Anticommuting sets for five Pauli strings on two qubits

Each site has a spin ½ with Pauli matrices X, Y, Z, and a string is a product of these. Enclose the lowest eigenvalue E₀ of
  (a) H = −4X₂ − 2X₁X₂ + 3X₁Z₂ − 4Z₁Z₂ + Y₁Y₂
  (b) H = −2X₂ + 3X₁X₂ − 3X₁Z₂ + 4Z₁Z₂ − Y₁Y₂
  (c) H = X₂ − 2X₁X₂ + X₁Z₂ + 2Z₁Z₂ − 2Y₁Y₂
  (d) H = −X₂ + X₁X₂ + X₁Z₂ + Z₁Z₂ + Y₁Y₂

Bounds are rounded outwards (lower ones down, upper ones up). Percentages come from the rounded numbers as printed.

(a) Giving each term its own lowest eigenvalue, E₀ ≥ −14. These terms anticommute:
  X₂ with X₁Z₂, Z₁Z₂, Y₁Y₂
  X₁X₂ with X₁Z₂
  X₁Z₂ with Z₁Z₂
A sum Σ aP of mutually anticommuting strings squares to Σ a², so it is at least −√(Σ a²). Splitting the terms into such groups,
  −4X₂ + 3X₁Z₂ − 4Z₁Z₂ ≥ −√(16 + 9 + 16) = −√41
  −2X₁X₂ + Y₁Y₂ ≥ −3 (term by term)
and E₀ ≥ −3 − √41 ≥ −9.4032.

Putting a = ⟨P⟩ gives Σ⟨P⟩² ≤ 1 on any such set. These inequalities can be added with weights, even where the sets overlap. The weighted sets
  2 × {X₁X₂, X₁Z₂}
  5 × {X₂, X₁Z₂, Z₁Z₂}
  1 × {X₂, Y₁Y₂}
add up to 6⟨X₂⟩² + 2⟨X₁X₂⟩² + 7⟨X₁Z₂⟩² + 5⟨Z₁Z₂⟩² + ⟨Y₁Y₂⟩² ≤ 8. By Cauchy–Schwarz, with each squared coupling divided by its coefficient in that sum,
  ⟨H⟩² ≤ 8·(16/6 + 4/2 + 9/7 + 16/5 + 1) = 8528/105,
so E₀ ≥ −9.0122.

For an upper bound, take the state (unnormalized, with Z = 1 on ↑):
  7|↑↑⟩ + 4|↑↓⟩ + |↓↑⟩ + 7|↓↓⟩ on sites 1 and 2, with ⟨X₂⟩ = 14/23, ⟨X₁X₂⟩ = 106/115, ⟨X₁Z₂⟩ = −42/115, ⟨Y₁Y₂⟩ = −18/23, ⟨Z₁Z₂⟩ = 81/115
This gives ⟨H⟩ = −4·(14/23) − 2·(106/115) + 3·(−42/115) − 4·(81/115) − 18/23 = −1032/115 ≤ −8.9739.

Hence −9.0122 ≤ E₀ ≤ −8.9739, a gap of 0.43% of the trial energy's depth below the spectrum's mean (at 0). Numerically (uncertified) E₀ ≈ −8.9823, so the lower bound has 78% of the slack. In the numerical ground state the sets have Σ⟨P⟩² ≈ 0.99, 1.00, 0.97. Equality in the bound would need, among other things, ⟨Y₁Y₂⟩ ≈ −0.89, where that state has −0.80.

(b) Term by term, E₀ ≥ −13. Grouping the terms,
  −2X₂ − 3X₁Z₂ + 4Z₁Z₂ ≥ −√(4 + 9 + 16) = −√29
  3X₁X₂ − Y₁Y₂ ≥ −4 (term by term)
and E₀ ≥ −4 − √29 ≥ −9.3852.

The weighted sets
  3 × {X₁X₂, X₁Z₂}
  4 × {X₂, X₁Z₂, Z₁Z₂}
  1 × {X₂, Y₁Y₂}
add up to 5⟨X₂⟩² + 3⟨X₁X₂⟩² + 7⟨X₁Z₂⟩² + 4⟨Z₁Z₂⟩² + ⟨Y₁Y₂⟩² ≤ 8. By Cauchy–Schwarz,
  ⟨H⟩² ≤ 8·(4/5 + 9/3 + 9/7 + 16/4 + 1) = 2824/35,
so E₀ ≥ −8.9826.

For an upper bound, take the state:
  |↑↑⟩ + 6|↑↓⟩ − 5|↓↑⟩ − 3|↓↓⟩ on sites 1 and 2, with ⟨X₂⟩ = 42/71, ⟨X₁X₂⟩ = −66/71, ⟨X₁Z₂⟩ = 26/71, ⟨Y₁Y₂⟩ = −54/71, ⟨Z₁Z₂⟩ = −51/71
This gives ⟨H⟩ = −2·(42/71) + 3·(−66/71) − 3·(26/71) + 4·(−51/71) + 54/71 = −510/71 ≤ −7.1830.

Hence −8.9826 ≤ E₀ ≤ −7.1830, a gap of 25% of the trial energy's depth below the spectrum's mean (at 0). Numerically E₀ ≈ −7.1999, so the lower bound has over 99% of the slack. In the ground state the sets have Σ⟨P⟩² ≈ 0.99, 1.00, 0.90. Equality in the bound would need, among other things, ⟨Y₁Y₂⟩ ≈ 0.89 and ⟨Z₁Z₂⟩ ≈ −0.89, where that state has −0.79 and −0.76.

(c) Term by term, E₀ ≥ −8. Grouping the terms,
  X₂ + X₁Z₂ + 2Z₁Z₂ ≥ −√(1 + 1 + 4) = −√6
  −2X₁X₂ − 2Y₁Y₂ ≥ −4 (term by term)
and E₀ ≥ −4 − √6 ≥ −6.4495.

The weighted sets
  1 × {X₁X₂, X₁Z₂}
  1 × {X₂, X₁Z₂, Z₁Z₂}
  1 × {X₂, Y₁Y₂}
add up to 2⟨X₂⟩² + ⟨X₁X₂⟩² + 2⟨X₁Z₂⟩² + ⟨Z₁Z₂⟩² + ⟨Y₁Y₂⟩² ≤ 3. By Cauchy–Schwarz,
  ⟨H⟩² ≤ 3·(1/2 + 4 + 1/2 + 4 + 4) = 39,
so E₀ ≥ −√39 ≥ −6.2450.

For an upper bound, take the state:
  |↑↑⟩ − 4|↑↓⟩ − 4|↓↑⟩ on sites 1 and 2, with ⟨X₂⟩ = ⟨X₁Z₂⟩ = −8/33, ⟨X₁X₂⟩ = ⟨Y₁Y₂⟩ = 32/33, ⟨Z₁Z₂⟩ = −31/33
This gives ⟨H⟩ = −8/33 − 2·(32/33) − 8/33 + 2·(−31/33) − 2·(32/33) = −206/33 ≤ −6.2424.

Hence −6.2450 ≤ E₀ ≤ −6.2424, a gap of 0.042% of the trial energy's depth below the spectrum's mean (at 0). Numerically E₀ ≈ −6.24264, so the lower bound has 91% of the slack. In the ground state the sets have Σ⟨P⟩² ≈ 1.00, 1.00, 1.00. Equality in the bound would need, among other things, ⟨Z₁Z₂⟩ ≈ −0.96, where that state has −0.94.

(d) Term by term, E₀ ≥ −5. Grouping the terms,
  −X₂ + X₁Z₂ + Z₁Z₂ ≥ −√(1 + 1 + 1) = −√3
  X₁X₂ + Y₁Y₂ ≥ −2 (term by term)
and E₀ ≥ −2 − √3 ≥ −3.7321.

The weighted sets
  1 × {X₁X₂, X₁Z₂}
  1 × {X₂, X₁Z₂, Z₁Z₂}
  1 × {X₂, Y₁Y₂}
add up to 2⟨X₂⟩² + ⟨X₁X₂⟩² + 2⟨X₁Z₂⟩² + ⟨Z₁Z₂⟩² + ⟨Y₁Y₂⟩² ≤ 3. By Cauchy–Schwarz,
  ⟨H⟩² ≤ 3·(1/2 + 1 + 1/2 + 1 + 1) = 12,
so E₀ ≥ −2√3 ≥ −3.4642.

For an upper bound, take the state:
  |↑↑⟩ + 2|↑↓⟩ − 2|↓↑⟩ on sites 1 and 2, with ⟨X₂⟩ = 4/9, ⟨X₁X₂⟩ = ⟨Y₁Y₂⟩ = −8/9, ⟨X₁Z₂⟩ = −4/9, ⟨Z₁Z₂⟩ = −7/9
This gives ⟨H⟩ = −4/9 − 8/9 − 4/9 − 7/9 − 8/9 = −31/9 ≤ −3.4444.

Hence −3.4642 ≤ E₀ ≤ −3.4444, a gap of 0.57% of the trial energy's depth below the spectrum's mean (at 0). Numerically E₀ ≈ −3.4495, so the lower bound has 74% of the slack. In the ground state the sets have Σ⟨P⟩² ≈ 0.99, 1.00, 0.99. Equality in the bound would need, among other things, ⟨Z₁Z₂⟩ ≈ −0.87, ⟨X₂⟩ ≈ 0.43 and ⟨X₁Z₂⟩ ≈ −0.43, where that state has −0.82, 0.41 and −0.41.